How much frustration a ferromagnet on the frustrated bilayer square lattice survives, J = (−1, J₂, −0.25)

Spins 1/2 sit on the infinite frustrated bilayer square lattice. Its 2D cell has two sites (A1, A2), and A1(1,0) is A1 shifted by (1,0) cells. Each cell's nine bonds form three symmetry classes:
class 1, J₁ = −1: A1–A1(1,0), A1–A1(0,1), A2–A2(1,0), A2–A2(0,1) (in a layer, making separate nets)
class 2, J₂ > 0: A1–A2 (rungs, making dimers)
class 3, J₃ = −0.25: A1–A2(1,0), A1–A2(−1,0), A1–A2(0,1), A1–A2(0,−1) (diagonals between the layers, making separate nets)
H = Σ J Sᵢ·Sⱼ counts each bond once, with ħ = 1. Bound J₂*, the largest J₂ at which the fully polarized state is a ground state.

Bounds are rounded outwards (lower ones down, upper ones up). Gaps and percentages come from the printed bounds.

Let p₁, p₂, p₃ average the singlet projector Π = 1/4 − S·S by class. A cell's energy exceeds the polarized state's by 4p₁ − J₂p₂ + p₃. Three spins obey aΠ₁₂ + bΠ₂₃ ≥ Π₁₃/(1/a + 1/b) for a, b > 0, like conductances in series. The path A1–A2(1,0)–A2 spans a class-2 bond. Sharing each ferromagnetic coupling among that path's symmetry copies gives 4 to its one class-1 bond and 1 to its one class-3 bond. So J₂* ≥ 1/(1/4 + 1) = 4/5.

To test a magnon, tilt the spins by small angles proportional to u = 0, 1 on A1, A2 in every cell. A bond's Π is then proportional to (Δu)², and by class Σ(Δu)² is 0, 1 and 4 × 1² = 4. So J₂* ≤ (0.25 × 4)/1 = 1.

Each of these optimized states lies below the polarized one for J₂ over its entry, by interval arithmetic.
state | J₂* ≤
two unentangled spins, repeated by (1,0) (0,1), with p₂ = 0.50 | 1.001
one 16-site cluster, repeated by (2,−2) (1,3), with p₂ = 0.71 | 0.884
one 16-site cluster joined by four 4-site gates, repeated by (3,−2) (1,2), with p₂ = 0.72 | 0.884
A search for compact bound states of two, three or four magnons found none that beats one magnon.

Spread the coefficients of 4p₁ − J₂p₂ + p₃ over a cluster to make an operator W, perhaps with added terms whose weights cancel over equivalent places. If W ≥ 0, then summing its symmetry copies shows that no state lies below the polarized one, so J₂* ≥ J₂. Here are six of 50 clusters tried with tuned weights, each the best trade-off of bound and simplicity in its size range, except III, picked as a weaker contrast:
I, A1 with four of its nine neighbours: A1, A1(−1,0), A2, A2(−1,0), A1(1,0)
II, a class-1 bond with six of its 14 neighbours: A1, A1(1,0), A2, A2(1,0), A1(0,1), A1(0,−1), A1(1,1), A1(1,−1)
III, a class-1 square with four of its 20 neighbours: A1, A1(1,0), A1(1,1), A1(0,1), A2, A2(1,0), A2(0,1), A2(1,1)
IV, a class-1 square with seven of its 20 neighbours: A1, A1(1,0), A1(1,1), A1(0,1), A2(0,1), A2, A2(1,1), A1(−1,0), A1(1,2), A1(−1,1), A1(0,2)
V, a class-1 bond with ten of its 14 neighbours: A1, A1(1,0), A2, A2(1,0), A1(−1,0), A1(2,0), A2(−1,0), A2(2,0), A1(0,1), A1(0,−1), A1(1,1), A1(1,−1)
VI, a class-1 bond with twelve of its 14 neighbours: A1, A1(1,0), A2, A2(1,0), A1(−1,0), A1(2,0), A1(0,1), A1(0,−1), A1(1,1), A1(1,−1), A2(0,1), A2(0,−1), A2(1,1), A2(1,−1)
The table has the best J₂ at which a search by Newton's method certified each, to 0.001, with the number of free weights in brackets.
cluster | sites | equal weights | tuned weights | added pair terms | added four-site terms | gap relative to 0.884 | seconds
I | 5 | 0.816 | 0.820 (5) | none free | 0.820 (6) | 7.2% | 0.1
II | 8 | 0.768 | 0.839 (4) | none free | 0.840 (10) | 5.0% | 1
III | 8 | 0.831 | none free | none free | none free | 6.0% | 0.5
IV | 11 | 0.792 | 0.847 (10) | 0.851 (21) | not run | 3.7% | 4
V | 12 | 0.684 | 0.850 (9) | 0.853 (16) | not run | 3.5% | 6
VI | 14 | 0.842 | 0.852 (11) | 0.853 (21) | not run | 3.5% | 18

At J₂ = 0.85, number the sites of V from 1 to 12 and share out these weights evenly:
Π, class 1, total 4: 0.74 over 1–2; 0.78 over 1–5, 2–6; 0.23 over 1–9, 1–10, 2–11, 2–12; 1.13 over 3–4; 1.16 over 3–7, 4–8; −0.04 over 9–11, 10–12
Π, class 2, total −0.85: −0.66 over 1–3, 2–4; −0.19 over 5–7, 6–8
Π, class 3, total 1: 0.52 over 1–4, 2–3; 0.27 over 1–7, 2–8; 0.25 over 3–5, 4–6; −0.04 over 3–9, 3–10, 4–11, 4–12
Interval Cholesky factorization proves W ≥ 0.00032 outside the polarized multiplet, where it vanishes, so J₂* ≥ 0.85.

The best lower bound is the table's entry for V with added pair terms, whose certificate isn't printed. So 0.853 ≤ J₂* ≤ 0.884. Cluster V closes 63% of the distance from 0.8 to 0.884. The softest single magnon found would put the threshold at 1.000, which the state of one 16-site cluster proves too high by at least 0.116.